The monomer–dimer gas on a two-dimensional net with coordination 3

The infinite net has sites A and B in each cell (r₁,r₂). The bonds are A–A(0,1), A–B, B–B(1,0) and their translates, where a bare letter means cell 0. Dimers cover bonds, no two sharing a site, with activity z = 1. Bound the pressure p = lim (ln Z)/N per site.

Bounds are rounded outwards (lower ones down, upper ones up). Gaps and percentages come from the printed numbers.

By Heilmann–Lieb the matching polynomial's roots are real, with squares x ≤ 4(3 − 1) = 8. So p is the mean of g(x) = ½ ln(1 + x), whose derivatives alternate in sign. By Godsil, ⟨xᵏ⟩ counts closed walks of length 2k on the tree of self-avoiding paths.

From any site, the paths of 1, 2, … steps number 3, 6, 12, 24, 48, and the closed walks of 2, 4, … steps 3, 3² + 3×2 = 15, 3³ + 2×3×6 + 3×2² + 12 = 87, then 543 and 3543.
With one ring of 8 bonds per cell, the mean first departs from that on the tree of all non-reversing paths at k = 8: 1143999 − 16×1/2 = 1143991.

For k = 0, 1, …, the moments mₖ = ⟨xᵏ⟩ begin 1, 3, 15, 87, 543, 3543, 23823, 163719. The means of (8 − x)xᵏ begin 5, 9, 33, 153, 801, 4521.

A Gauss, Radau or Lobatto rule replaces the spectrum by a few weighted nodes with the same moments up to order K, fixing none, one or both ends of x's range as nodes. The others are the roots of a polynomial that is orthogonal under the weight which vanishes at those ends. The rule integrates a Hermite interpolant of g, whose remainder has one sign, so rules with a node at 0 give lower bounds and the others upper bounds.
K = 1: Lobatto gives (5/8) g(0) + (3/8) g(8), so p ≥ 0.411.
   Gauss gives g(3), so p ≤ 0.694.
K = 2: Radau gives (2/5) g(0) + (3/5) g(5), so p ≥ 0.537.
   Radau gives (25/31) g(9/5) + (6/31) g(8) ≈ 0.415 + 0.213, so p ≤ 0.628.
K = 3: Lobatto gives (7/22) g(0) + (81/143) g(11/3) + (3/26) g(8) ≈ 0 + 0.436 + 0.127, so p ≥ 0.563.
   Gauss, from the roots of x² − 7x + 6, gives (3/5) g(1) + (2/5) g(6) ≈ 0.2079 + 0.3892, so p ≤ 0.598.
K = 4: Radau, from the roots of x² − 9x + 16, gives (1/4) g(0) + 0.4660 g((9 − √17)/2) + 0.2840 g((9 + √17)/2) ≈ 0 + 0.288 + 0.287, so p ≥ 0.575.
   Radau, from the roots of 7x² − 39x + 24, gives 0.5050 g((39 − √849)/14) + 0.4200 g((39 + √849)/14) + (3/40) g(8) ≈ 0.135 + 0.372 + 0.082, so p ≤ 0.589.
K = 5: Lobatto, from the roots of 2x² − 15x + 21, gives (3/14) g(0) + 0.41104 g((15 − √57)/4) + 0.32295 g((15 + √57)/4) + (3/58) g(8) ≈ 0 + 0.21615 + 0.30563 + 0.05682, so p ≥ 0.5786.
   Gauss, from the roots of x³ − 11x² + 30x − 12, gives 0.41684 g(0.48118) + 0.3727 g(3.609) + 0.21048 g(6.9095) ≈ 0.08188 + 0.28474 + 0.21764, so p ≤ 0.5843.
K = 6: Radau, from the roots of x³ − 13x² + 48x − 44, gives (2/11) g(0) + 0.3526 g(1.374) + 0.3047 g(4.485) + 0.1609 g(7.141) ≈ 0 + 0.1524 + 0.2593 + 0.1687, so p ≥ 0.5804.
   Radau, from the roots of 9x³ − 85x² + 192x − 60, gives 0.36620 g(0.37106) + 0.341648 g(2.91959) + 0.25488 g(6.1538) + (6/161) g(8) ≈ 0.05778 + 0.23334 + 0.25076 + 0.04094, so p ≤ 0.5829.

Gaps are relative to the last row's midpoint, p ≈ 0.582, and some odd K are skipped.
K | p ≥ | p ≤ | gap/p
6 | 0.5804 | 0.5829 | 0.43%
7 | 0.5810 | 0.5821 | 0.19%
8 | 0.58135 | 0.58183 | 0.082%
10 | 0.581537 | 0.581634 | 0.017%
12 | 0.581574 | 0.581595 | 0.0036%
14 | 0.5815820 | 0.5815865 | 0.00077%
16 | 0.58158370 | 0.58158466 | 0.00016%
These rules and 16 exact moments took 0.3 s. The Mayer series begins 3/2 − 15/4 + 29/2 − 543/8 ≈ −55.63, with growing terms. At K = 8, knowing only x ≤ 16 gives p ≤ 0.58198, and having no ceiling p ≤ 0.58209, which multiply the gap by 1.3 and 1.5.

The covered share of the sites is ρ = ⟨zx/(1 + zx)⟩. Its derivatives in x alternate too, and the rules without the top node are Padé approximants. These are the first few.
ρ ≤ 3z/(1 + 3z) = 0.7500
ρ ≥ 3z/(1 + 5z) = 0.5000
ρ ≤ (3z + 6z²)/(1 + 7z + 6z²) ≤ 0.6429
ρ ≥ (3z + 12z²)/(1 + 9z + 16z²) ≥ 0.5769
ρ ≤ (3z + 18z² + 12z³)/(1 + 11z + 30z² + 12z³) ≤ 0.6112
K = 16 gives 0.600043 ≤ ρ ≤ 0.600055. The Bethe approximation, which ignores rings, gives p ≈ 0.5815754, and that lies 0.0014% of p below the lower bound. As z → ∞, the upper rule for ½⟨ln x⟩ puts the entropy of close-packed dimers at most 0.1992 per site, where the Brègman–Kahn–Lovász bound ln(3!)/6 is 0.2987.